# A lower bound that keeps the on-site repulsion, by freezing one spin at a time: the out-of-plane π electrons of acrylonitrile

Acrylonitrile (C₃H₃N, SMILES C=CC#N, with its heavy atoms numbered from the left). Bond lengths in Å: C1–C2 1.33; C3–N 1.15. We keep 4 electrons in 4 atom-centred combinations of RHF/cc-pVDZ orbitals, and freeze the other 24. They are 1 = p(C1), 2 = p(C2), 3 = p(C3), 4 = p(N). Only the Coulomb integrals (pp|qq) are kept, and the mean field of the others is included in h.

H = Σ h_pq E_pq + ½ Σ (pq|rs) (E_pq E_rs − δ_qr E_ps), where E_pq = a†_p↑ a_q↑ + a†_p↓ a_q↓. It is defined by these rounded integrals, in units of 5 millihartree, with h_pq = h_qp and (pq|rs) = (qp|rs) = (rs|pq). Any others are zero.
h11 = −215, h22 = −253, h33 = −262, h44 = −247, h12 = −30, h13 = 2, h23 = −28, h24 = 8, h34 = −41
(11|11) = 122, (11|22) = 68, (11|33) = 41, (11|44) = 30, (22|22) = 125, (22|33) = 64, (22|44) = 40, (33|33) = 130, (33|44) = 78, (44|44) = 150

Proved bounds are rounded outwards, gaps and percentages come from the printed bounds, and a number after “at most” is rounded up. Means, estimates and other approximate numbers below are rounded one at a time, so a list of them can miss its exact total in the last digit, and one that shows as zero may just be small.

The aim is to bound the lowest energy E of 4 electrons from below, by an argument whose matrices have only one row for each orbital. Write n1 = E_11, T12 = E_12 + E_21 and so on, and |A|² = A†A.

## A trial state

For an upper bound use a Gutzwiller state ψ. Start from the determinant with these molecular orbitals, given as unnormalized combinations of orbitals 1 to 4:
two electrons in each of (−5, 4, 34, 50) and (50, 38, 9, −4)
Expand it in occupations of the original orbitals, and multiply each term by g_p for every doubly occupied p, with g = (0.45, 0.95, 0.95, 0.5).
Summing exactly over its 36 determinants gives, for the occupations and the main hops,
⟨n1⟩ ≈ 0.94, ⟨n2⟩ ≈ 1.03, ⟨n3⟩ ≈ 0.98, ⟨n4⟩ ≈ 1.05, ⟨T12⟩ ≈ 1.77, ⟨T23⟩ ≈ 0.53, ⟨T34⟩ ≈ 1.80
The one-electron part of H has the mean −1120.86 and the repulsion 361.83, both rounded up, so E ≤ −759.03.

## Dropping the fluctuations

Measure the charges from round values near their means, δn = n − (0.9, 1, 1, 1.1), and let W = ½ Σ (pp|qq) δn_p δn_q, summed over all p and q. Then
H − W = −589.26 − 24.2 n1 − 21.3 n2 − 10.3 n3 − 12 n4 − 30 T12 + 2 T13 − 28 T23 + 8 T24 − 41 T34
Call the matrix of this one-electron operator F. Its eigenvalues, rounded down and checked exactly, are −64.11, −46.15, −1.32 and 43.75. The Coulomb matrix (pp|qq) is positive definite, so dropping W and filling the lowest levels gives Onsager's bound, E ≥ −589.26 − 2·64.11 − 2·46.15 = −809.78.

That is about 50.75 below the upper bound, and ⟨W⟩ in ψ accounts for 39.89 of it, because hopping keeps the charges fluctuating:
⟨δn1²⟩ ≈ 0.30, ⟨δn2²⟩ ≈ 0.33, ⟨δn3²⟩ ≈ 0.35, ⟨δn4²⟩ ≈ 0.33

## How much on-site repulsion can be kept

The next argument can handle on-site terms ½ u_p δn_p², so take as much of them out of W as leaves the rest a sum of squares. Then Σ u_p c_p² can't exceed Σ (pp|qq) c_p c_q for any charges c that add up to zero. The tightest limits from moving one charge between two orbitals, along with the tightest for each orbital, are
u1 + u2 ≤ 111, u2 + u3 ≤ 127, u3 + u4 ≤ 124
W is smallest on a pattern of charges near c = (−1, 2, −2, 1), which gives the limit u1 + 4 u2 + 4 u3 + u4 ≤ 460.
Each unit of u_p gains about ½ ⟨δn_p²⟩, and the estimates here use unrounded values. Equal values can go up to about 45.8, for an estimated gain of 29.8. By this estimate, it is better to spend where the fluctuation is largest for its coefficient in these limits. Within the limits from every possible c, we maximize a weighted sum of the √(u_p + ū), where ū is the limit for equal values. We try weighting by the fluctuations, and then by how fast each u_p raises the next argument's bound, and keep the u with the higher bound. Tuning numerically gives
u = (56, 38, 38, 68), with an estimated gain of 32.3.
With these values, the rest of W is smallest on a pattern of charges near c = (2, −3, 3, −2), which gives the limit 4 u1 + 9 u2 + 9 u3 + 4 u4 ≤ 1211.
The δn add up to zero, so eliminate δn4 from W′ = W − ½ Σ u_p δn_p² and complete the square in each of the others in turn. The weights are about 44, 8.1 and 1.4, all positive, so W′ ≥ 0, and dropping it leaves a Hubbard model.

## Freezing one spin at a time

Let z_p = n_p − 1 and s_pσ = 2 a†_pσ a_pσ − 1, which is ±1. Then ½ u_p z_p² = Δ_p (1 + s_p↑ s_p↓), with Δ = u/4. Following Langer and Mattis, give half of this interaction to each spin. The up electrons then move in a potential ±Δ_p that the down electrons set:
K↑ = Σ M_pq (a†_p↑ a_q↑ − ½ δ_pq), with M_pq = f_pq + δ_pq Δ_p s_p↓,
and likewise for K↓. Off the diagonal, f = F. On it, f_pp = F_pp − u_p z̄_p − μ − v_p, where z̄ = z − δn is roughly the mean of z, and μ is a chemical potential, which is tuned, and usually puts zero between the filled and empty eigenvalues of f, or near a half-filled one. The terms v_p z_p are held back to cancel ones that the squares will produce, so v is adjusted to match those, both before and after the squares are rounded. Take
Δ = (14, 9.5, 9.5, 17)
z̄ = (−0.1, 0, 0, 0.1)
μ = −22
v = (1.6, −0.6, 0.3, −1)
Then f has the diagonal (1.8, 1.3, 11.4, 4.2). The constant gains tr F + Σ Δ + ½ Σ u z̄² + μ Σ z, and becomes −589.26 − 67.8 + 50 + 0.62 = −606.44. So
H ≥ K↑ + K↓ − 606.44 + 1.6 z1 − 0.6 z2 + 0.3 z3 − z4

For two vectors χ and φ, let C = Σ χ_p a_p↑ and B = Σ (Mφ)_p a_p↑. The s_p↓ commute with every a_q↑, so B†B + BB† is just |Mφ|², and the terms with six fermion operators cancel between these two squares:
|wC + B|² + |wC† − B†|² = w² |χ|² + |Mφ|² + w ([C†, B] + [B†, C])
If the χ and φ run over dual bases, the commutators add up to 4K↑. Since s² = 1, |Mφ|² = φ·Qφ + 2 Σ Δ_p φ_p (fφ)_p s_p↓, where Q = f² + Δ². So, dividing by 4w and adding the two spins,
K↑ + K↓ ≥ −Σ (w |χ|² + φ·Qφ/w)/2 − Σ r_p z_p, with r_p = Δ_p Σ φ_p (fφ)_p/w,
where the unlabelled sums run over the basis, and each member has its own w > 0. Call the first sum the cost. The lower triangle of Q, rounded, is
1: 1103
2: −149, 1840
3: 866, −744, 2689
4: −322, 1192, −864, 2052

## Choosing the basis

The simplest choice makes χ = φ each orbital in turn, with w = √Q_pp. The cost is then about 33.2 + 42.9 + 51.9 + 45.3 = 173.3, which would give about −779.7 if the terms in z still cancelled. That wastes the off-diagonal part of Q. Replacing the basis vector φ⁽ᵏ⁾ by φ⁽ᵏ⁾ − x φ⁽ʲ⁾, and χ⁽ʲ⁾ by χ⁽ʲ⁾ + x χ⁽ᵏ⁾, keeps the bases dual. To second order it is best at x = Q_jk/(w_j (w_j + w_k)), where it gains Q_jk²/(2 w_j w_k (w_j + w_k)). These are the pairs with a Q_jk that is not rounded to zero, or the twelve largest if there are more, worked out from the unrounded Q.

| j, k | x | estimated gain |
| --- | --- | --- |
| 1, 2 | −0.06 | 0.10 |
| 1, 3 | 0.31 | 2.56 |
| 1, 4 | −0.12 | 0.44 |
| 2, 3 | −0.18 | 1.31 |
| 2, 4 | 0.32 | 4.15 |
| 3, 4 | −0.17 | 1.63 |

No basis can bring the cost below the trace of √Q, which is about 163.4. That is reached when Σ w χχᵀ = √Q, so take the χ from completing squares in √Q, which to first order gives the x above. We choose the basis before the last adjustment of v, and so with a Q slightly different from the one shown. The dual vectors φ form a triangular matrix. Round it to one decimal, move entries below its diagonal by 0.1 where that lowers the cost, and drop those that gain almost nothing. The χ are then the exact duals of the φ, and are shown rounded. Each w is near √(φ·Qφ/|χ|²), and each cost (w |χ|² + φ·Qφ/w)/2 is rounded up.

| φ | χ | φ·Qφ | w | cost |
| --- | --- | --- | --- | --- |
| (1, 0, 0, 0) | (1, 0, 0.3, −0.13) | 1103 | 32 | 34.95 |
| (0, 1, 0, 0) | (0, 1, −0.2, 0.32) | 1840 | 40 | 45.85 |
| (−0.3, 0.2, 1, 0) | (0, 0, 1, −0.1) | 2063 | 45 | 45.65 |
| (0.1, −0.3, 0.1, 1) | (0, 0, 0, 1) | 1374 | 37 | 37.07 |

They give r ≈ (1.566, −0.622, 0.295, −1.057). Since |z_p| ≤ 1, what is left of Σ (v_p − r_p) z_p is at least −0.12. Hence
E ≥ −606.44 − 34.95 − 45.85 − 45.65 − 37.07 − 0.12 = −770.08
which closes 78% of the gap between Onsager's bound and the upper bound.

## Where the slack is

The lower bound is at most 11.05 below the upper bound. Evaluating each nonnegative part in ψ shows where that slack lies.

| part | slack |
| --- | --- |
| W′, the repulsion that was dropped | 7.56 |
| the squares of the first row | 0.12 |
| the squares of the second row | 1.42 |
| the squares of the third row | 1.44 |
| the squares of the fourth row | 0.36 |
| rounding, and the leftover terms in z | 0.14 |
| rounding of the total and of the rows above | 0.01 |

## Result

So −770.08 ≤ E ≤ −759.03 is proved for this Hamiltonian. The window is 11.05 wide (about 55 millihartree). Diagonalizing in floating point gives E ≈ −759.34, which isn't part of the proof.

# The same method for the out-of-plane π electrons of acrylonitrile with its C1–C2 bond stretched to 1.70 Å

Acrylonitrile (C₃H₃N, SMILES C=CC#N, with its heavy atoms numbered from the left), with its C1–C2 bond stretched from 1.33 to 1.70 Å. Bond lengths in Å: C3–N 1.15. We keep 4 electrons in 4 atom-centred combinations of RHF/cc-pVDZ orbitals, and freeze the other 24. They are 1 = p(C1), 2 = p(C2), 3 = p(C3), 4 = p(N). Only the Coulomb integrals (pp|qq) are kept, and the mean field of the others is included in h.

H = Σ h_pq E_pq + ½ Σ (pq|rs) (E_pq E_rs − δ_qr E_ps), where E_pq = a†_p↑ a_q↑ + a†_p↓ a_q↓. It is defined by these rounded integrals, in units of 5 millihartree, with h_pq = h_qp and (pq|rs) = (qp|rs) = (rs|pq). Any others are zero.
h11 = −197, h22 = −243, h33 = −258, h44 = −246, h12 = −17, h13 = 1, h14 = 1, h23 = −28, h24 = 8, h34 = −41
(11|11) = 116, (11|22) = 57, (11|33) = 37, (11|44) = 28, (22|22) = 119, (22|33) = 63, (22|44) = 39, (33|33) = 130, (33|44) = 78, (44|44) = 149

The aim is to bound the lowest energy E of 4 electrons from below, by an argument whose matrices have only one row for each orbital.

## A trial state

For an upper bound use a Gutzwiller state ψ. Start from the determinant with these molecular orbitals, given as unnormalized combinations of orbitals 1 to 4:
two electrons in each of (−3, 2, 13, 20) and (20, 14, 4, −1)
Expand it in occupations of the original orbitals, and multiply each term by g_p for every doubly occupied p, with g = (0.25, 0.85, 0.95, 0.5).
Summing exactly over its 36 determinants gives, for the occupations and the main hops,
⟨n1⟩ ≈ 0.91, ⟨n2⟩ ≈ 1.05, ⟨n3⟩ ≈ 0.95, ⟨n4⟩ ≈ 1.08, ⟨T12⟩ ≈ 1.46, ⟨T23⟩ ≈ 0.63, ⟨T34⟩ ≈ 1.77
The one-electron part of H has the mean −1063.67 and the repulsion 339.81, both rounded up, so E ≤ −723.86.

## Dropping the fluctuations

Measure the charges from round values near their means, δn = n − (0.9, 1.1, 0.9, 1.1), and let W = ½ Σ (pp|qq) δn_p δn_q, summed over all p and q. Then
H − W = −562.67 − 23.8 n1 − 20.7 n2 − 17.6 n3 − 18.3 n4 − 17 T12 + T13 + T14 − 28 T23 + 8 T24 − 41 T34
Its eigenvalues, rounded down and checked exactly, are −65.05, −40.22, −11.27 and 36.12. The Coulomb matrix (pp|qq) is positive definite, so dropping W and filling the lowest levels gives Onsager's bound, E ≥ −562.67 − 2·65.05 − 2·40.22 = −773.21.

That is about 49.35 below the upper bound, and ⟨W⟩ in ψ accounts for 35.10 of it, because hopping keeps the charges fluctuating:
⟨δn1²⟩ ≈ 0.19, ⟨δn2²⟩ ≈ 0.24, ⟨δn3²⟩ ≈ 0.36, ⟨δn4²⟩ ≈ 0.32

## How much on-site repulsion can be kept

The next argument can handle on-site terms ½ u_p δn_p², so take as much of them out of W as leaves the rest a sum of squares. Then Σ u_p c_p² can't exceed Σ (pp|qq) c_p c_q for any charges c that add up to zero. The tightest limits from moving one charge between two orbitals, along with the tightest for each orbital, are
u1 + u2 ≤ 121, u2 + u3 ≤ 123, u3 + u4 ≤ 123
W is smallest on a pattern of charges near c = (1, −2, 2, −1), which gives the limit u1 + 4 u2 + 4 u3 + u4 ≤ 465.
Equal values can go up to about 46.5, for an estimated gain of 25.7. Tuning numerically gives
u = (62, 36, 34, 74), with an estimated gain of 28.1.
With these values, the rest of W is smallest on a pattern of charges near c = (1, −1, 1, −1), which gives the limit u1 + u2 + u3 + u4 ≤ 214.
The δn add up to zero, so eliminate δn4 from W′ = W − ½ Σ u_p δn_p² and complete the square in each of the others in turn. The weights are about 37, 11 and 1.7, all positive, so W′ ≥ 0, and dropping it leaves a Hubbard model.

## Freezing one spin at a time

Take
Δ = (15.5, 9, 8.5, 18.5)
z̄ = (−0.1, 0.1, −0.1, 0.1)
μ = −26
v = (3, −1.1, 0.4, −2.7)
Then f has the diagonal (5.4, 2.8, 11.4, 3). The constant gains tr F + Σ Δ + ½ Σ u z̄² + μ Σ z, and becomes −562.67 − 80.4 + 51.5 + 1.03 = −590.54. So
H ≥ K↑ + K↓ − 590.54 + 3 z1 − 1.1 z2 + 0.4 z3 − 2.7 z4

The lower triangle of Q, rounded, is
1: 560
2: −159, 1226
3: 452, −743, 2668
4: −169, 1177, −813, 2097

## Choosing the basis

The simplest choice makes χ = φ each orbital in turn, with w = √Q_pp. The cost is then about 23.7 + 35.0 + 51.7 + 45.8 = 156.2, which would give about −746.7 if the terms in z still cancelled. That wastes the off-diagonal part of Q. These are the pairs with a Q_jk that is not rounded to zero, or the twelve largest if there are more, worked out from the unrounded Q.

| j, k | x | estimated gain |
| --- | --- | --- |
| 1, 2 | −0.11 | 0.26 |
| 1, 3 | 0.25 | 1.11 |
| 1, 4 | −0.10 | 0.19 |
| 2, 3 | −0.24 | 1.76 |
| 2, 4 | 0.42 | 5.35 |
| 3, 4 | −0.16 | 1.44 |

No basis can bring the cost below the trace of √Q, which is about 146.0. That is reached when Σ w χχᵀ = √Q, so take the χ from completing squares in √Q, which to first order gives the x above.

| φ | χ | φ·Qφ | w | cost |
| --- | --- | --- | --- | --- |
| (1, 0, 0, 0) | (1, −0.1, 0.22, −0.07) | 560.4 | 23 | 24.42 |
| (0.1, 1, 0, 0) | (0, 1, −0.2, 0.52) | 1199.6 | 30 | 39.65 |
| (−0.2, 0.2, 1, 0) | (0, 0, 1, −0.1) | 2275 | 47 | 47.94 |
| (0, −0.5, 0.1, 1) | (0, 0, 0, 1) | 1164.6 | 34 | 34.13 |

They give r ≈ (3.02, −1.09, 0.37, −2.78). Since |z_p| ≤ 1, what is left of Σ (v_p − r_p) z_p is at least −0.14. Hence
E ≥ −590.54 − 24.42 − 39.65 − 47.94 − 34.13 − 0.14 = −736.82
which closes 74% of the gap between Onsager's bound and the upper bound.

## Where the slack is

The lower bound is at most 12.96 below the upper bound.

| part | slack |
| --- | --- |
| W′, the repulsion that was dropped | 7.01 |
| the squares of the first row | 0.40 |
| the squares of the second row | 2.17 |
| the squares of the third row | 2.06 |
| the squares of the fourth row | 1.16 |
| rounding, and the leftover terms in z | 0.16 |

## Result

So −736.82 ≤ E ≤ −723.86 is proved for this Hamiltonian. The window is 12.96 wide (about 65 millihartree). Diagonalizing in floating point gives E ≈ −724.38, which isn't part of the proof.

# The same method for the out-of-plane π electrons of acrylonitrile with its C1–C2 bond stretched to 2.80 Å

Acrylonitrile (C₃H₃N, SMILES C=CC#N, with its heavy atoms numbered from the left), with its C1–C2 bond stretched from 1.33 to 2.80 Å. Bond lengths in Å: C3–N 1.15. We keep 4 electrons in 4 atom-centred combinations of RHF/cc-pVDZ orbitals, and freeze the other 24. They are 1 = p(C1), 2 = p(C2), 3 = p(C3), 4 = p(N). Only the Coulomb integrals (pp|qq) are kept, and the mean field of the others is included in h.

H = Σ h_pq E_pq + ½ Σ (pq|rs) (E_pq E_rs − δ_qr E_ps), where E_pq = a†_p↑ a_q↑ + a†_p↓ a_q↓. It is defined by these rounded integrals, in units of 5 millihartree, with h_pq = h_qp and (pq|rs) = (qp|rs) = (rs|pq). Any others are zero.
h11 = −171, h22 = −220, h33 = −247, h44 = −239, h12 = −4, h14 = 1, h23 = −28, h24 = 8, h34 = −42
(11|11) = 110, (11|22) = 37, (11|33) = 28, (11|44) = 23, (22|22) = 116, (22|33) = 63, (22|44) = 39, (33|33) = 130, (33|44) = 77, (44|44) = 149

The aim is to bound the lowest energy E of 4 electrons from below, by an argument whose matrices have only one row for each orbital.

## A trial state

For an upper bound use a Gutzwiller state ψ. Start from the determinant with these molecular orbitals, given as unnormalized combinations of orbitals 1 to 4:
two electrons in each of (−5, 8, 14, 20) and (10, 4, 2, 1)
Expand it in occupations of the original orbitals, and multiply each term by g_p for every doubly occupied p, with g = (0.05, 0.45, 1, 0.5).
Summing exactly over its 36 determinants gives, for the occupations and the main hops,
⟨n1⟩ ≈ 1.00, ⟨n2⟩ ≈ 0.97, ⟨n3⟩ ≈ 0.96, ⟨n4⟩ ≈ 1.07, ⟨T23⟩ ≈ 0.80, ⟨T34⟩ ≈ 1.70
The one-electron part of H has the mean −973.82 and the repulsion 294.43, both rounded up, so E ≤ −679.39.

## Dropping the fluctuations

Measure the charges from round values near their means, δn = n − (1, 1, 0.9, 1.1), and let W = ½ Σ (pp|qq) δn_p δn_q, summed over all p and q. Then
H − W = −519.125 − 28.5 n1 − 25.4 n2 − 19.3 n3 − 18.3 n4 − 4 T12 + T14 − 28 T23 + 8 T24 − 42 T34
Its eigenvalues, rounded down and checked exactly, are −66.8, −33.57, −25.53 and 34.38. The Coulomb matrix (pp|qq) is positive definite, so dropping W and filling the lowest levels gives Onsager's bound, E ≥ −519.125 − 2·66.8 − 2·33.57 = −719.865.

That is about 40.48 below the upper bound, and ⟨W⟩ in ψ accounts for 27.72 of it, because hopping keeps the charges fluctuating:
⟨δn1²⟩ ≈ 0.03, ⟨δn2²⟩ ≈ 0.13, ⟨δn3²⟩ ≈ 0.37, ⟨δn4²⟩ ≈ 0.32

## How much on-site repulsion can be kept

The next argument can handle on-site terms ½ u_p δn_p², so take as much of them out of W as leaves the rest a sum of squares. Then Σ u_p c_p² can't exceed Σ (pp|qq) c_p c_q for any charges c that add up to zero. The tightest limits from moving one charge between two orbitals, along with the tightest for each orbital, are
u1 + u2 ≤ 152, u2 + u3 ≤ 120, u3 + u4 ≤ 125
W is smallest on a pattern of charges near c = (1, −3, 4, −2), which gives the limit u1 + 9 u2 + 16 u3 + 4 u4 ≤ 1464.
Equal values can go up to about 48.8, for an estimated gain of 20.6. Tuning numerically gives
u = (8, 72, 24, 94), with an estimated gain of 24.0.
With these values, the rest of W is smallest on a pattern of charges near c = (1, −2, 3, −2), which gives the limit u1 + 4 u2 + 9 u3 + 4 u4 ≤ 900.
The δn add up to zero, so eliminate δn4 from W′ = W − ½ Σ u_p δn_p² and complete the square in each of the others in turn. The weights are about 56, 6.4 and 0.51, all positive, so W′ ≥ 0, and dropping it leaves a Hubbard model.

## Freezing one spin at a time

Take
Δ = (2, 18, 6, 23.5)
z̄ = (0, 0, −0.1, 0.1)
μ = −29
v = (0.2, −0.9, 0, −2.7)
Then f has the diagonal (0.3, 4.5, 12.1, 4). The constant gains tr F + Σ Δ + ½ Σ u z̄² + μ Σ z, and becomes −519.125 − 91.5 + 49.5 + 0.59 = −560.535. So
H ≥ K↑ + K↓ − 560.535 + 0.2 z1 − 0.9 z2 − 2.7 z4

The lower triangle of Q, rounded, is
1: 21
2: −11, 1208
3: 70, −801, 2730
4: −28, 1240, −900, 2397

## Choosing the basis

The simplest choice makes χ = φ each orbital in turn, with w = √Q_pp. The cost is then about 4.6 + 34.8 + 52.3 + 49.0 = 140.7, which would give about −701.2 if the terms in z still cancelled. That wastes the off-diagonal part of Q. These are the pairs with a Q_jk that is not rounded to zero, or the twelve largest if there are more, worked out from the unrounded Q.

| j, k | x | estimated gain |
| --- | --- | --- |
| 1, 2 | −0.06 | 0.01 |
| 1, 3 | 0.27 | 0.18 |
| 1, 4 | −0.11 | 0.03 |
| 2, 3 | −0.26 | 2.03 |
| 2, 4 | 0.43 | 5.40 |
| 3, 4 | −0.17 | 1.56 |

No basis can bring the cost below the trace of √Q, which is about 131.1. That is reached when Σ w χχᵀ = √Q, so take the χ from completing squares in √Q, which to first order gives the x above.

| φ | χ | φ·Qφ | w | cost |
| --- | --- | --- | --- | --- |
| (1, 0, 0, 0) | (1, 0, 0.3, −0.03) | 21.1 | 4.4 | 4.8 |
| (0, 1, 0, 0) | (0, 1, −0.3, 0.53) | 1208.3 | 30 | 40.71 |
| (−0.3, 0.3, 1, 0) | (0, 0, 1, −0.1) | 2321 | 48 | 48.42 |
| (0, −0.5, 0.1, 1) | (0, 0, 0, 1) | 1386.7 | 37 | 37.24 |

They give r ≈ (0.15, −0.88, 0.03, −2.67). Since |z_p| ≤ 1, what is left of Σ (v_p − r_p) z_p is at least −0.13. Hence
E ≥ −560.535 − 4.8 − 40.71 − 48.42 − 37.24 − 0.13 = −691.835
which closes 69% of the gap between Onsager's bound and the upper bound.

## Where the slack is

The lower bound is at most 12.45 below the upper bound.

| part | slack |
| --- | --- |
| W′, the repulsion that was dropped | 3.68 |
| the squares of the first row | 1.38 |
| the squares of the second row | 2.03 |
| the squares of the third row | 2.12 |
| the squares of the fourth row | 3.08 |
| rounding, and the leftover terms in z | 0.15 |
| rounding of the total and of the rows above | 0.01 |

## Result

So, rounding outwards, −691.84 ≤ E ≤ −679.39 is proved for this Hamiltonian. The window is 12.45 wide (about 62 millihartree). Diagonalizing in floating point gives E ≈ −679.95, which isn't part of the proof.